Bosons with pair hopping on the breathing pyrochlore lattice at filling 1

Each site of the infinite breathing pyrochlore lattice (up and down tetrahedra share corners) holds any number of bosons, n = b†b. A site has 3 up bonds and 3 down bonds.
H = −Σ_up K_ij − 2 Σ_down K_ij + Σ u_i, with K_ij = b_i†b_j + (1/3)b_i†²b_j² + h.c. and u = 10n(n − 1).
Bound e, the lowest energy per site at mean density ⟨n⟩ = 1.

Bounds and percentage ranges are rounded outwards (lower ends down, upper ends up). Gaps and other percentages come from the printed numbers.

Anderson's bound writes H as a sum of overlapping cluster Hamiltonians h, each at least its lowest level. Single bonds need no chemical potential here. Each h conserves N = Σ n, so small N can be diagonalized (levels at or near the minimum are rounded down, to certified floors). For the tail of large N, h is bounded by a sum of one-site floors, since K_ij ≤ κ_i + κ_j with κ = (2/3)n + (1/3)n².
An up bond has h = −K₁₂ + (1/9)(u₁ + u₂). On |1, 1⟩, |2, 0⟩ (symmetrized) it is [0, −2; −2, 14/9]. For N = 0…3 the lowest levels are 0, −1, −1.3682, −0.882. For whole n the floor is (7/9)n² − (16/9)n ≥ 0.6n − 74/45 on each end, so h ≥ 0.6N − 148/45, which is at least −0.8889 from N = 4 on.
A down bond has 2 times the h of an up bond.
So e ≥ 3/2 × (−1.3682) + 3/2 × (−2.7364) ≥ −6.157.

For the star of bonds around a site, let h be 0.55u − 1.41n at the centre, plus the mean of 0.14u + 0.15n − 1.5K over its 3 up neighbours, plus the mean of 0.31u − 0.11n − 3K over its 3 down neighbours. For N = 0…10 the lowest levels are 0, −2.772, −3.963, −4.775, −5.331, −5.692, −5.878, −5.8878, −5.708, −5.338, −4.783, and none is below −4.047 from there to N = 16. For whole n the floor is 4n² − 9.91n ≥ n − 6.91 on the centre, 0.3n² − 0.75n ≥ n − 2.55 on each of 3 tips and 0.7n² − (521/300)n ≥ n − 401/150 on each of 3 tips, so h ≥ N − 22.58, which is at least −5.58 from N = 17 on. The stars add up to H with u replaced by u − 1.37n, so e ≥ 1.37 − 5.8878 ≥ −4.518.

Trial states bound e from above. The best Gutzwiller product of one-site states that was found has probabilities P(0), P(1), … ≈ 0.232, 0.565, 0.177, 0.024, 0.002, <0.001, … with |⟨b⟩| = 0.94. From its unrounded amplitudes, on-site energy 5.26074 and hopping −9.16568 give e ≤ −3.904. Products of clusters of 2 sites, holding 1/3 of the down bonds, give −3.941. Those of 3 sites, holding 1/6 of the up bonds and 1/2 of the down bonds, give −3.977. Those of 4 sites, holding all the down bonds, give −4.079.

In the table, a cluster's bonds first have equal weights within a class, each with its share of its ends. Then each u, n and bond gets its own weight. The chemical potential is optimized for every entry. Sectors up to the listed N are certified one by one, on symmetric states, which hold the lowest level by Perron–Frobenius. A star's rim is the bonds among its tips. A 4-clique is four mutually bonded sites. Gaps from the reweighted bounds to −4.079 are relative to T = 9.09, the size of the hopping energy in the cluster product.
clusters | sites | N ≤ | states in the largest sector | e ≥ (equal) | e ≥ (reweighted) | gap | seconds
bonds | 2, 2 | 24 | 13 | −6.157 | −6.157 | 23% | 0.1
triangles | 3, 3 | 7 | 8 | −5.355 | −5.355 | 14% | 0.05
4-cliques | 4, 4 | 8 | 15 | −4.970 | −4.970 | 9.8% | 0.06
stars | 7 | 17 | 6077 | −4.533 | −4.518 | 4.8% | 2
stars with their rims | 7 | 17 | 6077 | −4.616 | −4.511 | 4.8% | 2

Once averaged over the lattice's symmetries, a state has the same ⟨n⟩, ⟨u⟩ and ⟨K⟩ throughout each class, and reweighting exploits that. The optimum of the equally weighted stars with their rims has these uncertified averages:
part | averages | its best share of the class's u or K
α: 1 site of degree 6 | ⟨n⟩ = 0.99, ⟨u⟩ = 4.59 | 0.49
β: 3 sites of degree 3 | ⟨n⟩ = 1.00, ⟨u⟩ = 4.29 | 0.14
γ: 3 sites of degree 3 | ⟨n⟩ = 1.01, ⟨u⟩ = 4.65 | 0.37
3 up bonds α–β | ⟨K⟩ = 1.90 | 1.00
3 down bonds α–γ | ⟨K⟩ = 2.04 | 0.83
3 up bonds β–β | ⟨K⟩ = 2.04 | <0.01
3 down bonds γ–γ | ⟨K⟩ = 2.10 | 0.17
After reweighting, ⟨u⟩ = 4.71 on sites, ⟨K⟩ = 2.03 to 2.07 on up bonds and ⟨K⟩ = 2.06 on down bonds. Leaving the weights of n, of u or of the bonds unoptimized gives −4.527, −4.602 or −4.612. With all weights free, also making equivalent sites agree on every P(n) up to n = 4 adds nothing visible. At the reweighted optimum (−4.511) the 7-site cluster has N = 7, and P(n) ≈ 0.214, 0.592, 0.175, 0.018, 0.001, <0.001, … on a site of degree 6, against 0.224, 0.577, 0.176, 0.021, 0.002, <0.001, … in the cluster product. Thus −4.511 ≤ e ≤ −4.079, and the Gutzwiller bound is too high by 1.9% to 6.7% of T.

With the hopping scaled by s, using reweighted stars with their rims:
s | e ≥ | Gutzwiller e ≤ | its largest |⟨b⟩|
1/4 | −0.129 | 0.000 | 0
1/2 | −0.792 | −0.266 | 0.65
3/4 | −2.369 | −1.788 | 0.87
5/4 | −6.921 | −6.315 | 0.97
As e is concave in s, the true hopping energy at s = 1 is at least (−6.921 + 4.079)/0.25 = −11.368 and at most (−4.079 + 2.369)/0.25 = −6.84.